How much charge puts SN²²⁺'s 1sσ level at −175.78125?

An electron in ℝ³ has H = −½Δ − λ(16/r_A + 7/r_B) in atomic units, with A and B fixed 0.08 apart. 1sσ is the lowest level with axial angular momentum 0. We enclose the coupling λ at which its energy is −175.78125.

Bounds are rounded outwards (lower ones down, upper ones up), and the denominator ⟨P·WP⟩ is rounded down. Gaps come from the printed bounds.

Put ξ = (r_A+r_B)/0.08, η = (r_B−r_A)/0.08 and ψ = e^(−0.75ξ)P(ξ,η). Times 2r_Ar_B, the equation becomes LP = λWP, with W = 1.84ξ + 0.72η ≥ 1.12 and
LP = −(ξ²−1)(P_ξξ − 1.5P_ξ) − 2ξ(P_ξ − 0.75P) − (1−η²)(P_ηη − 0.5625P) + 2ηP_η.
L is symmetric for the weight e^(−1.5ξ), under which ξ and η are independent, with ⟨ξ⟩ = 5/3, ⟨ξ²⟩ = 29/9, ⟨ξ³⟩ = 67/9, ⟨ξ⁴⟩ = 563/27, ⟨η²⟩ = 1/3, ⟨η⁴⟩ = 1/5, ⟨η⁶⟩ = 1/7 and ⟨η⁸⟩ = 1/9.

λ is the lowest eigenvalue of this problem, and Temple's bound needs a floor ρ under the second. The values of 1/λ are the eigenvalues of the attraction relative to −½Δ + 175.78125. For one charge Z they are (4/75)Z times 1 (once), 1/2, 1/3, …, from hydrogen's levels at m = 0. By Weyl's inequality, the sum's second is at most A's second plus B's first. So 1/λ₂ ≤ (64/75)(1/2) + (28/75)(1), and ρ = 5/4 will do. Adding the two top ones already gives λ ≥ 75/92.

L acts as
L(1) = 0.5625 + 1.5ξ − 0.5625η²,
L(η) = 2.5625η + 1.5ξη − 0.5625η³,
L(η²) = −2 + 6.5625η² + 1.5ξη² − 0.5625η⁴,
L(ξ) = −1.5 − 1.4375ξ + 3ξ² − 0.5625ξη²,
so P = 22 + ξ + 8η + 3η² has LP = 4.875 + 31.5625ξ + 20.5η + 3ξ² + 12ξη + 7.3125η² + 3.9375ξη² − 4.5η³ − 1.6875η⁴ and WP = 40.48ξ + 15.84η + 1.84ξ² + 15.44ξη + 5.76η² + 5.52ξη² + 2.16η³.
Then ⟨P·LP⟩/⟨P·WP⟩ ≈ 1886.970/2074.360, the mean, is between 0.90966 and 0.90967, so λ ≤ 0.90967. The residual f = LP − 0.91WP is
4.875 − 5.2743ξ + 6.0856η + 1.3256ξ² − 2.0504ξη + 2.0709η² − 1.0857ξη² − 6.4656η³ − 1.6875η⁴.
Averaged over η, f² is about 29.959 − 62.066ξ + 47.133ξ² − 14.943ξ³ + 1.7572ξ⁴, and its exact coefficients give ⟨f²⟩ ≤ 3.79. The variance is at most ⟨f²/W⟩/⟨P·WP⟩, and W ≥ 1.12 puts that under 3.79/(1.12×2074.360) ≤ 0.00164. Temple's bound, mean − variance/(ρ − mean), is λ ≥ 0.90966 − 0.00164/(5/4 − 0.90967) ≥ 0.9048.

Goerisch's device recovers what W ≥ 1.12 wastes: for any polynomial w, ⟨f²/W⟩ ≤ 2⟨fw⟩ − ⟨Ww²⟩ + ⟨(f−Ww)²⟩/1.12. From 3.39 at w = 0, the best w of degrees (0,1) in ξ and η gives 2.59 (λ ≥ 0.90599), (1,2) gives 1.77 (λ ≥ 0.90715), (1,4) gives 1.34 (λ ≥ 0.90776), (2,6) gives 0.948 (λ ≥ 0.90831) and (4,8) gives 0.830 (λ ≥ 0.90848).

At w = 0, dropping any term but the 22 from 22 + ξ + 8η + 3η² leaves [0.786, 0.935] without 8η, [0.866, 0.913] without 3η² and [0.897, 0.911] without ξ.

Lehmann's method maximizes Temple's bound over all P of given degrees in ξ and η, still with ρ = 5/4. The small w has the same degrees as P, and the large w, which the gap refers to, one more in ξ and two more in η. Each row raises whichever degree turns out to help more.
degrees | λ ≥ (small w) | λ ≥ (large w) | λ ≤ | gap/λ | time
(0,0) | 0.763 | 0.858 | 0.938 | 8.8% | 2 ms
(0,1) | 0.864 | 0.890 | 0.914 | 2.6% | 3 ms
(0,2) | 0.9000 | 0.9055 | 0.9104 | 0.54% | 4 ms
(1,2) | 0.9072 | 0.9084 | 0.9095 | 0.12% | 10 ms
(1,3) | 0.90839 | 0.90891 | 0.90942 | 0.056% | 20 ms
(2,3) | 0.90916 | 0.90927 | 0.90938 | 0.012% | 40 ms
(3,3) | 0.909300 | 0.909336 | 0.909372 | 0.0040% | 70 ms
(4,3) | 0.909328 | 0.909351 | 0.909372 | 0.0023% | 0.1 s
(4,4) | 0.9093603 | 0.9093650 | 0.9093704 | 0.00059% | 0.2 s

By scaling, charges 16 and 7 at the distance 0.08λ have the energy (−175.78125)/λ². By the virial theorem, distance times energy falls as they part, so SN²²⁺ at 0.08 has 1sσ below (−175.78125)/0.909371 ≤ −193.2.